Three-index conditions on a few orbitals: oxalyl fluoride (C₂F₂O₂), (10e, 8o)

The model geometry is planar C2h, with these bond lengths in Å: C1–F1, C2–F2 1.34; C1–O1, C2–O2 1.18; C1–C2 1.53. Angles: F1–C1–C2 110°, O1–C1–C2 128°. Dihedral: F1–C1–C2–F2 180°. H is the Coulomb Hamiltonian of 10 electrons in the 8 natural orbitals of a ¹Ag CASSCF/cc-pVDZ solution, with 18 inner orbitals (9 ag, 9 bu) kept full. This finite model is defined by its integrals in double precision, and its lower bounds say nothing about the continuum.

Orbitals (C2h labels; main atomic weights):
1 (bg): nonbonding π; F 2p 95%
2 (au): π(C–F); F 2p 94%
3 (ag): σ(C1–C2); C 2p 60%, C 2s 35%
4 (au): π(C–O, C–C); O 2p 55%, C 2p 42%
5 (bg): π(C–O); O 2p 71%, C 2p 27%
6 (au): π*(C–O); C 2p 51%, O 2p 43%
7 (bg): π*(C–O, C–C); C 2p 66%, O 2p 28%
8 (bu): σ*(C1–C2); C 2s 48%, C 2p 41%

The determinant Φ with occupations |22222000⟩ lies at −424.3553 hartree. E is H's lowest singlet eigenvalue, in millihartree (mEh) from there, and −E will be called the correlation energy. On which orbitals must T1 and T2′ be imposed to mend the DQG lower bound?

Energy bounds are rounded outwards (lower ones down, upper ones up). The gaps and percentages that follow come from the printed numbers.

⟨H⟩ is linear in the one- and two-electron density matrices (the moments), so its minimum under conditions that every state obeys is a lower bound, here certified in interval arithmetic. The minimizing moments are called the optimum. With annihilators a, occupations n = a†a and their total N, ⟨B†B⟩ ≥ 0 for any linear combination B of monomials aa (D), a†a† (Q) or a†a (G). For aaa (T1) or a†aa (T2), the three-electron terms cancel in ⟨B†B + BB†⟩ ≥ 0. T2′ is ⟨B†B + CC†⟩ ≥ 0, where C is of type a†aa and B adds single annihilators to it. The moments are spin-invariant, and obey the sum rules ⟨X(N − 10)⟩ = ⟨XS_z⟩ = 0 for X = 1 or a†a.

Full CI (320 ¹Ag functions) gives a state Ψ with the leading weights |22222000⟩ 0.917, |22211110⟩ 0.032, |22220200⟩ 0.017, |22202200⟩ 0.011, |22022002⟩ 0.0074, |22220020⟩ 0.0050 and occupations 2.000, 1.999, 1.980, 1.933, 1.919, 0.093, 0.056, 0.020. Ψ proves E ≤ −91.7318 and is numerically exact, so a lower bound's gap to that is its own slack. DQG gives E ≥ −98.05 in 0.2 s, a gap of 6.3182 mEh, or 6.9% of the correlation energy.

Restricted to k orbitals, T1 and T2′ are matrices with one row for each operator, or k(2k² − k + 1) spin-adapted rows. The DQG optimum, with (uncertified) occupations 1.999, 1.999, 1.975, 1.933, 1.913, 0.099, 0.058, 0.025, violates them by over 10⁻⁵ on 5 of the 28 pairs, 29 of the 56 triples and 57 of the 70 quadruples of orbitals. An eigenvalue is the least value of a condition's mean square over B with coefficients of norm 1. Each line below adds the conditions on one of the most violated sets to DQG, or on all sets of a size at once, as separate matrices.
orbitals | rows | lowest eigenvalue | E ≥ | DQG gap closed
{3,7} | 14 | −0.0023 | −97.97 | 1.3%
{4,8} | 14 | −0.0019 | −98.01 | 0.6%
{3,5,8} | 48 | −0.0036 | −97.52 | 8.4%
{3,6,7} | 48 | −0.0029 | −97.87 | 2.8%
{3,4,8} | 48 | −0.0028 | −97.66 | 6.2%
{3,5,6,8} | 116 | −0.0069 | −95.80 | 36%
{3,4,7,8} | 116 | −0.0056 | −96.17 | 30%
{3,4,5,8} | 116 | −0.0042 | −97.25 | 13%
{3,5,7,8} | 116 | −0.0037 | −97.24 | 13%
all pairs | 392 | – | −97.87 | 2.8%
all triples | 2688 | – | −96.74 | 21%
all quadruples | 8120 | – | −94.35 | 59%

Now grow the best of those quadruples, 3 [σ(C1–C2)], 5 [π(C–O)], 6 [π*(C–O)] and 8 [σ*(C1–C2)], by adding each time the orbital that exposes the lowest eigenvalue. The DQG optimum violates T1 on the set. For B = a₈↑a₆↑a₃↑ (braces are anticommutators), {B†, B} = n₃↑n₆↑n₈↑ + (1−n₃↑)(1−n₆↑)(1−n₈↑) = 1 − n₃↑ − n₆↑ − n₈↑ + n₃↑n₆↑ + n₃↑n₈↑ + n₆↑n₈↑ has the mean 0.0003 in Ψ, but −0.0017 in that optimum.
The DQG optimum violates T2′ on the set. Take B₁ = a†₅↓a₆↑a₃↑ and B₂ = a†₃↓a₈↑a₃↑.
rounded mean of | Ψ | DQG
{B₁†, B₁} = n₃↑(1−n₅↓)n₆↑ + (1−n₃↑)n₅↓(1−n₆↑) = n₅↓ − n₃↑n₅↓ + n₃↑n₆↑ − n₅↓n₆↑ | 0.0360 | 0.0367
{B₂†, B₂} = n₃↑(1−n₃↓)n₈↑ + (1−n₃↑)n₃↓(1−n₈↑) | 0.0013 | −0.0002
{B₁†, B₂} = −[n₃↑ + (1−n₃↑)]a†₃↓a†₆↑a₈↑a₅↓ = −a†₃↓a†₆↑a₈↑a₅↓ | 0.0057 | 0.0099
The last column's −0.0002 for B₂ is already impossible, and the cross term makes it worse. For B = B₁ − 3B₂, ⟨B†B + BB†⟩ = 0.0367 − 9×0.0002 − 6×0.0099 = −0.0245, against 0.0135 in Ψ. With 116 rows on {3,5,6,8} (0.2 s), E ≥ −95.80: 36% of the DQG gap is closed.

Adding orbital 1, 2, 4 or 7 would expose an eigenvalue of −0.00051, −0.00018, −0.0029 or −0.0028, so 4 [π(C–O, C–C)] is next. The previous optimum violates T1 on the enlarged set. Take B₁ = a₈↑a₆↓a₃↑ and B₂ = a₈↑a₄↓a₃↑.
rounded mean of | Ψ | optimum
{B₁†, B₁} = n₃↑n₆↓n₈↑ + (1−n₃↑)(1−n₆↓)(1−n₈↑) = 1 − n₃↑ − n₆↓ − n₈↑ + n₃↑n₆↓ + n₃↑n₈↑ + n₆↓n₈↑ | 0.0010 | 0.0010
{B₂†, B₂} = n₃↑n₄↓n₈↑ + (1−n₃↑)(1−n₄↓)(1−n₈↑) | 0.0009 | 0.0008
{B₁†, B₂} = [n₃↑n₈↑ − (1−n₃↑)(1−n₈↑)]a†₆↓a₄↓ = −(1 − n₃↑ − n₈↑)a†₆↓a₄↓ | 0.0000 | −0.0015
In the last column the cross term's size exceeds the Cauchy–Schwarz limit √(0.0010×0.0008) = 0.0009. For B = B₁ + B₂, ⟨B†B + BB†⟩ = 0.0010 + 0.0008 − 2×0.0015 = −0.0012, against 0.0019 in Ψ.
The previous optimum violates T2′ on the enlarged set. Take B₁ = a†₅↓a₄↑a₃↑ and B₂ = a†₄↓a₅↑a₃↑.
rounded mean of | Ψ | optimum
{B₁†, B₁} = n₃↑n₄↑(1−n₅↓) + (1−n₃↑)(1−n₄↑)n₅↓ = n₅↓ + n₃↑n₄↑ − n₃↑n₅↓ − n₄↑n₅↓ | 0.0230 | 0.0258
{B₂†, B₂} = n₃↑(1−n₄↓)n₅↑ + (1−n₃↑)n₄↓(1−n₅↑) | 0.0155 | 0.0104
{B₁†, B₂} = −[n₃↑ + (1−n₃↑)]a†₄↑a†₄↓a₅↓a₅↑ = −a†₄↑a†₄↓a₅↓a₅↑ | −0.0184 | −0.0184
In the last column the cross term's size exceeds the Cauchy–Schwarz limit √(0.0258×0.0104) = 0.0164. For B = B₁ + 2B₂, ⟨B†B + BB†⟩ = 0.0258 + 4×0.0104 − 4×0.0184 = −0.0062, against 0.0114 in Ψ. With 230 rows on {3,4,5,6,8} (0.3 s), E ≥ −95.21: 45% of the DQG gap is closed.

Adding orbital 1, 2 or 7 would expose an eigenvalue of −0.00084, −0.00025 or −0.0057, so 7 [π*(C–O, C–C)] is next. The previous optimum violates T1 on the enlarged set. Take B₁ = a₆↑a₄↑a₃↑, B₂ = a₈↑a₅↑a₄↑ and B₃ = a₇↑a₅↑a₃↑.
rounded mean of | Ψ | optimum
{B₁†, B₁} = n₃↑n₄↑n₆↑ + (1−n₃↑)(1−n₄↑)(1−n₆↑) = 1 − n₃↑ − n₄↑ − n₆↑ + n₃↑n₄↑ + n₃↑n₆↑ + n₄↑n₆↑ | 0.0252 | 0.0262
{B₂†, B₂} = n₄↑n₅↑n₈↑ + (1−n₄↑)(1−n₅↑)(1−n₈↑) | 0.0095 | 0.0108
{B₃†, B₃} = n₃↑n₅↑n₇↑ + (1−n₃↑)(1−n₅↑)(1−n₇↑) | 0.0127 | 0.0096
{B₁†, B₂} = −[n₄↑ + (1−n₄↑)]a†₃↑a†₆↑a₈↑a₅↑ = −a†₃↑a†₆↑a₈↑a₅↑ | 0.0046 | 0.0045
{B₁†, B₃} = [n₃↑ + (1−n₃↑)]a†₄↑a†₆↑a₇↑a₅↑ = a†₄↑a†₆↑a₇↑a₅↑ | −0.0171 | −0.0164
{B₂†, B₃} = [n₅↑ + (1−n₅↑)]a†₄↑a†₈↑a₇↑a₃↑ = a†₄↑a†₈↑a₇↑a₃↑ | −0.0051 | −0.0076
For B = B₁ + B₂ + 2B₃, the last column gives ⟨B†B + BB†⟩ = 0.0262 + 0.0108 + 4×0.0096 + 2×0.0045 − 4×0.0164 − 4×0.0076 = −0.0116, against 0.0059 in Ψ.
The previous optimum violates T2′ on the enlarged set. Take B₁ = a†₆↓a₈↑a₇↑ and B₂ = a†₇↓a₈↑a₆↑.
rounded mean of | Ψ | optimum
{B₁†, B₁} = (1−n₆↓)n₇↑n₈↑ + n₆↓(1−n₇↑)(1−n₈↑) = n₆↓ − n₆↓n₇↑ − n₆↓n₈↑ + n₇↑n₈↑ | 0.0289 | 0.0308
{B₂†, B₂} = n₆↑(1−n₇↓)n₈↑ + (1−n₆↑)n₇↓(1−n₈↑) | 0.0101 | 0.0069
{B₁†, B₂} = −[n₈↑ + (1−n₈↑)]a†₇↑a†₇↓a₆↓a₆↑ = −a†₇↑a†₇↓a₆↓a₆↑ | −0.0164 | −0.0160
In the last column the cross term's size exceeds the Cauchy–Schwarz limit √(0.0308×0.0069) = 0.0146. For B = B₁ + 2B₂, ⟨B†B + BB†⟩ = 0.0308 + 4×0.0069 − 4×0.0160 = −0.0056, against 0.0037 in Ψ. With 402 rows on {3,4,5,6,7,8} (0.5 s), E ≥ −92.906: 81% of the DQG gap is closed.

Adding orbital 1 or 2 would expose an eigenvalue of −0.00070 or −0.00071, so 2 [π(C–F)] is next. With 644 rows on {2,3,4,5,6,7,8} (1.1 s), E ≥ −92.444: 89% of the DQG gap is closed.

Orbital 1 [nonbonding π] comes last. With 968 rows on {1,2,3,4,5,6,7,8} (2.4 s), E ≥ −91.8346: 98% of the DQG gap is closed, and 0.1028 mEh (0.11% of the correlation energy) is left.

Leaving one orbital out loses part of the full gain, from DQG to T1 and T2′ on all orbitals:
orbital | occupation in Ψ | E ≥ | share of the full gain lost
1 [nonbonding π] | 2.000 | −92.444 | 9.8%
2 [π(C–F)] | 1.999 | −92.508 | 11%
3 [σ(C1–C2)] | 1.980 | −96.30 | 72%
4 [π(C–O, C–C)] | 1.933 | −94.86 | 49%
5 [π(C–O)] | 1.919 | −94.39 | 41%
6 [π*(C–O)] | 0.093 | −94.71 | 46%
7 [π*(C–O, C–C)] | 0.056 | −94.80 | 48%
8 [σ*(C1–C2)] | 0.020 | −95.87 | 65%

So 6 of the 8 orbitals, with 42% of the rows, bring 83% of what all 8 gain.